The ground-state spin of Fe₇ as a sulfide-bridged trigonal prism with one end capped

Sites 1, 5, 6, 7 are Fe²⁺ (s = 2); sites 2, 3, 4 are Fe³⁺ (s = 5/2). H = Σ J Sᵢ·Sⱼ over 12 bonds (model values, cm⁻¹):
J = 250 on 1–2, 1–3, 1–4
J = 200 on 2–3, 2–4, 3–4
J = 100 on 2–5, 3–6, 4–7, 5–6, 5–7, 6–7
Without diagonalizing, which total spin from 1/2 to 31/2 has the least energy E(S)? M is the total Sᶻ.

Bounds, including those in the coupled state's steps, are rounded outwards (lower ones down, upper ones up). Differences and the percentage come from the printed bounds.

Lieb–Mattis fails on the loop 1–2–3–1, with its 3 antiferromagnetic bonds. A best collinear state turns 3, 4, 5 down and frustrates 1–2, 3–4, 6–7, for an energy −10200 + 2×2900 = −4400 and |M| = 3/2.

S(A) sums the spins on the sites A, and a ⊗ b → c gives the sizes of two spins and of their sum. In a coupled state Sᵢ acts as gᵢS(A) (projection theorem), with g = 1 at first. Joining A to B adds the energy K times the product S(A)·S(B), where K = Σ J gᵢgⱼ over the bonds between them:
  Align S(4,5) to 9/2: g = 4/9 for s = 2 and 5/9 for s = 5/2.
  S₂ with S(4,5), 5/2 ⊗ 9/2 → 2: product (6 − 8.75 − 24.75)/2 = −13.75, K = 200×(5/9) + 100×(4/9) = 1400/9, energy −19250/9; g scales by (8.75 − 13.75)/6 = −5/6 and 11/6.
  S(2,4,5) with S₇, 2 ⊗ 2 → 1: product (2 − 6 − 6)/2 = −5, K = 100×(55/54) + 100×(22/27) = 550/3, energy −2750/3; g scales by 1/2 and 1/2.
  S(2,4,5,7) with S₆, 1 ⊗ 2 → 1: product (2 − 2 − 6)/2 = −3, K = 100×(11/27) + 100×(1/2) = 2450/27, energy −2450/9; g scales by (2 − 3)/2 = −1/2 and 3/2.
  S₁ with S(2,4,5,6,7), 2 ⊗ 1 → 3: product (12 − 6 − 2)/2 = 2, K = 250×(5/24) + 250×(−55/216) = −625/54, energy −625/27; g scales by (6 + 2)/12 = 2/3 and 1/3.
  S(1,2,4,5,6,7) with S₃, 3 ⊗ 5/2 → 1/2: product (0.75 − 12 − 8.75)/2 = −10, K = 250×(2/3) + 200×(5/72) + 200×(−55/648) + 100×(1/2) = 17300/81, energy < −2135.8.
So min E ≤ −19250/9 − 2750/3 − 2450/9 − 625/27 − 2135.8 < −5486.7, with S = 1/2. A matrix-product state certifies E(1/2) ≤ −5726.1. Any sector with a lower bound above that is out.

Split H − 650M into solvable pieces, whose minima add up to a lower bound. M′ is a piece's own M:
  70 S₂·S₅ − 175M′ is least at 5/2 ⊗ 2 → 3/2: 70×(−5.5) − 175×(3/2) = −647.5; likewise S₃·S₆ and S₄·S₇
  30 S₂·S(1,5) − 75M′ is least at 5/2 ⊗ 4 → 3/2: 30×(−12.5) − 75×(3/2) = −487.5; likewise S₃·S(1,6) and S₄·S(1,7)
  10 S(1,2,3)² − 25M′ is least at spin 1: 10×2 − 25×1 = −5; likewise S(1,2,4)² and S(1,3,4)²
  50 S(5,6,7)² − 400M′ is least at spin 3: 50×12 − 400×3 = −600
  90 S(1,2,3,4)² − 350M′ is least at spin 3/2: 90×3.75 − 350×(3/2) = −187.5
Bonds in several pieces get their full J: 180 + 30 + 2×20 = 250 on 1–2; 180 + 20 = 200 on 2–3; 70 + 30 = 100 on 2–5 (and bonds equivalent by symmetry). The pieces' fields total 350 + 3×75 + 3×25 = 650 on 1; 350 + 175 + 75 + 2×25 = 650 on 2, 3, 4; 400 + 175 + 75 = 650 on 5, 6, 7. Subtract the squares' s(s+1) terms, 4507.5. The sum is −3×647.5 − 3×487.5 − 3×5 − 600 − 187.5 − 4507.5 = −8715, so at M = S, E(S) ≥ −8715 + 650S. That reaches −5726.1 at S ≈ 4.60, and excludes S ≥ 11/2.

A moment bound minimizes ⟨H⟩ requiring only ⟨O†O⟩ ≥ 0 for spin polynomials O of a given degree (at degree 3, scalars and vectors on connected sites), and that S² acts as S(S+1) in the moments used. Optimality adds two facts about a sector's lowest state: ⟨[H, Sᵢ·Sⱼ×Sₖ]⟩ = 0, and ⟨[O, [H, O]]⟩ ≥ 0 for O = Σ c Sᵢ·Sⱼ. Certified bounds on E(S) (costs are for S = 1/2), with a dash where one wasn't run:
S | multiplets | degree 1 (6 moments, <0.1 s) ≥ | degree 2 (56, <0.1 s) ≥ | + optimality (56, <0.1 s) ≥ | + degree 3 (286, 0.2 s) ≥ | trial ≤
1/2 | 674 | −6536.0 | −5833.7 | −5821.4 | −5740.6 | −5726.1
3/2 | 1250 | −6419.3 | −5701.8 | −5699.4 | −5642.8 | −5625.3
5/2 | 1650 | −6196.5 | −5460.1 | – | – | –
7/2 | 1835 | −5867.2 | −5104.3 | – | – | –
9/2 | 1812 | −5429.6 | – | – | – | –
The spins not listed are already excluded.

Degree 1 removes S = 9/2; degree 2 removes S = 3/2, 5/2 and 7/2. E(1/2) is enclosed to 14.5 cm⁻¹ (0.25% of 5726.1). So the ground state has S = 1/2, and not the collinear 3/2. The lowest level of another spin lies between −5642.8 + 5726.1 = 83.3 and −5625.3 + 5740.6 = 115.3 cm⁻¹ higher.

Uncertified, symmetrized ⟨Sᵢ·Sⱼ⟩ at S = 1/2 in the last relaxation (trial state in brackets), for one bond of each symmetry class: −2.23 (−2.21) on 1–2, −2.69 (−2.69) on 2–3, −5.79 (−5.79) on 2–5, −2.39 (−2.38) on 5–6.